An expectation value from energy bounds for a quartic potential in five dimensions

(a) A particle in five dimensions has H = −∇² + V with V = 2r⁴ + r³/4 + 2r (ħ²/2m = 1). E₀ is its lowest energy with angular momentum ℓ = 2. Enclose ⟨r⟩₀, the average in the eigenstate of energy E₀.
(b) As in (a), with V = 2r⁴ + 4r³ + 2r.
(c) As in (a), with V = 2r⁴ + 9r³ + 2r.

Bounds are rounded outwards (lower ones down, upper ones up). Gaps and percentages come from the rounded numbers as printed.

(a) Writing ψ = r²Yf(r), with Y a spherical harmonic, makes f a radial function in 9 dimensions, with ∇²f = f″ + 8f′/r and weight r⁸.

If H + λO ≥ e, then E₀ + λ⟨O⟩₀ ≥ e. With an upper bound on E₀, each sign of λ bounds ⟨O⟩₀ from one side. Here O = r. The state f = e^(−a²r²/2) has ⟨rⁿ⁺²⟩/⟨rⁿ⟩ = (n + 9)/(2a²) and ⟨r⟩ = 128/(35√π·a), and kinetic energy 9a²/2. So ⟨H⟩ = 9a²/2 + 99/(2a⁴) + 32/(7√π·a³) + 256/(35√π·a), which has a minimum near a = 1.72, and a = 7/4 gives E₀ ≤ 441/32 + 12672/2401 + 2048/(2401√π) + 1024/(245√π) < 21.90. That decimal is used below.

For real W(r), integrating ‖f′ + Wf‖² by parts gives H = A†A + U, with A = d/dr + W and U = V + div W − W², where div W = W′ + 8W/r (it is enough to treat f that vanish near r = 0). As A†A ≥ 0, H ≥ inf U, and a number lies under U if the difference can be written with no negative term.

With λ = 5, V becomes 2r⁴ + r³/4 + 7r. For W = 3r,
  div W = 27 and W² = 9r²
  U = 2r⁴ + r³/4 − 9r² + 7r + 27
  U − 27 = 2r⁴ + r³/4 − 9r² + 7r = r(r − 6/5)²(2r + 83/20) + (9/10)r(r − 16/15)² ≥ 0
so H + 5O ≥ 27. Hence ⟨O⟩₀ ≥ (27 − 21.9)/5 = 51/50 = 1.02.

With λ = −5, V becomes 2r⁴ + r³/4 − 3r. For W = 7r²/5 + 26/25,
  div W = 14r + 208/(25r) and W² = 49r⁴/25 + 364r²/125 + 676/625
  U = r⁴/25 + r³/4 − 364r²/125 + 11r − 676/625 + 208/(25r)
  r(U − 46/3) = r⁵/25 + r⁴/4 − 364r³/125 + 11r² − 30778r/1875 + 208/25 = (r − 5/4)²[(r − 3)²(r/25 + 903/1600) + 41r²/1600 + 3707r/4000] + (1/8)(r − 7/4)² + 707r/480000 + 17/25600 ≥ 0
so H − 5O ≥ 46/3 > 15.333. Hence ⟨O⟩₀ ≤ (46/3 − 21.9)/(−5) = 197/150 < 1.314.

So 1.020 ≤ ⟨r⟩₀ ≤ 1.314, a gap of 109% of the observable's standard deviation (0.269). Numerically (uncertified) ⟨r⟩₀ ≈ 1.2109. On the same scale the lower bound misses it by 71%, and the upper by 38%.

(b) The state f = e^(−a²r²/2) has ⟨rⁿ⁺²⟩/⟨rⁿ⟩ = (n + 9)/(2a²) and ⟨r⟩ = 128/(35√π·a), and kinetic energy 9a²/2. So ⟨H⟩ = 9a²/2 + 99/(2a⁴) + 512/(7√π·a³) + 256/(35√π·a), which has a minimum near a = 1.93, and a = 19/10 gives E₀ ≤ 3249/200 + 495000/130321 + 512000/(48013√π) + 512/(133√π) < 28.232. That decimal is used below.

With λ = 7, V becomes 2r⁴ + 4r³ + 9r. For W = 4r,
  div W = 36 and W² = 16r²
  U = 2r⁴ + 4r³ − 16r² + 9r + 36
  U − 104/3 = 2r⁴ + 4r³ − 16r² + 9r + 4/3 = r(r − 7/6)²(2r + 26/3) + (3/2)(r − 151/162)² + 527/17496 ≥ 0
so H + 7O ≥ 104/3 > 34.666. Hence ⟨O⟩₀ ≥ (104/3 − 28.232)/7 = 2413/2625 > 0.919.

With λ = −7, V becomes 2r⁴ + 4r³ − 5r. For W = 11r²/12 + 9r/4,
  div W = 55r/6 + 81/4 and W² = 121r⁴/144 + 33r³/8 + 81r²/16
  U = 167r⁴/144 − r³/8 − 81r²/16 + 25r/6 + 81/4
  U − 201/10 = r(r − 5/4)²(167r/144 + 799/288) + (47/768)(r − 3/2)² + 71r/4608 + 63/5120 ≥ 0
so H − 7O ≥ 201/10 = 20.1. Hence ⟨O⟩₀ ≤ (201/10 − 28.232)/(−7) = 2033/1750 < 1.162.

So 0.919 ≤ ⟨r⟩₀ ≤ 1.162, a gap of 100% of the observable's standard deviation (0.242). Numerically (uncertified) ⟨r⟩₀ ≈ 1.0752. On the same scale the lower bound misses it by 65%, and the upper by 36%.

(c) The state f = e^(−a²r²/2) has ⟨rⁿ⁺²⟩/⟨rⁿ⟩ = (n + 9)/(2a²) and ⟨r⟩ = 128/(35√π·a), and kinetic energy 9a²/2. So ⟨H⟩ = 9a²/2 + 99/(2a⁴) + 1152/(7√π·a³) + 256/(35√π·a), which has a minimum near a = 2.13, and a = 13/6 gives E₀ ≤ 169/8 + 64152/28561 + 248832/(15379√π) + 1536/(455√π) < 34.41. That decimal is used below.

With λ = 10, V becomes 2r⁴ + 9r³ + 12r. For W = 29r/6,
  div W = 87/2 and W² = 841r²/36
  U = 2r⁴ + 9r³ − 841r²/36 + 12r + 87/2
  U − 431/10 = 2r⁴ + 9r³ − 841r²/36 + 12r + 2/5 = r(r − 1)²(2r + 13) + (5/8)(r − 4/5)² + r²/72 ≥ 0
so H + 10O ≥ 431/10 = 43.1. Hence ⟨O⟩₀ ≥ (431/10 − 34.41)/10 = 869/1000 = 0.869.

With λ = −10, V becomes 2r⁴ + 9r³ − 8r. For W = 5r²/4 + 107r/40,
  div W = 25r/2 + 963/40 and W² = 25r⁴/16 + 107r³/16 + 11449r²/1600
  U = 7r⁴/16 + 37r³/16 − 11449r²/1600 + 9r/2 + 963/40
  U − 1203/50 = r(r − 7/6)²(7r/16 + 10/3) + (2/75)(r − 3/4)² + 2r/675 ≥ 0
so H − 10O ≥ 1203/50 = 24.06. Hence ⟨O⟩₀ ≤ (1203/50 − 34.41)/(−10) = 207/200 = 1.035.

So 0.869 ≤ ⟨r⟩₀ ≤ 1.035, a gap of 75% of the observable's standard deviation (0.221). Numerically (uncertified) ⟨r⟩₀ ≈ 0.9760. On the same scale the lower bound misses it by 48%, and the upper by 27%.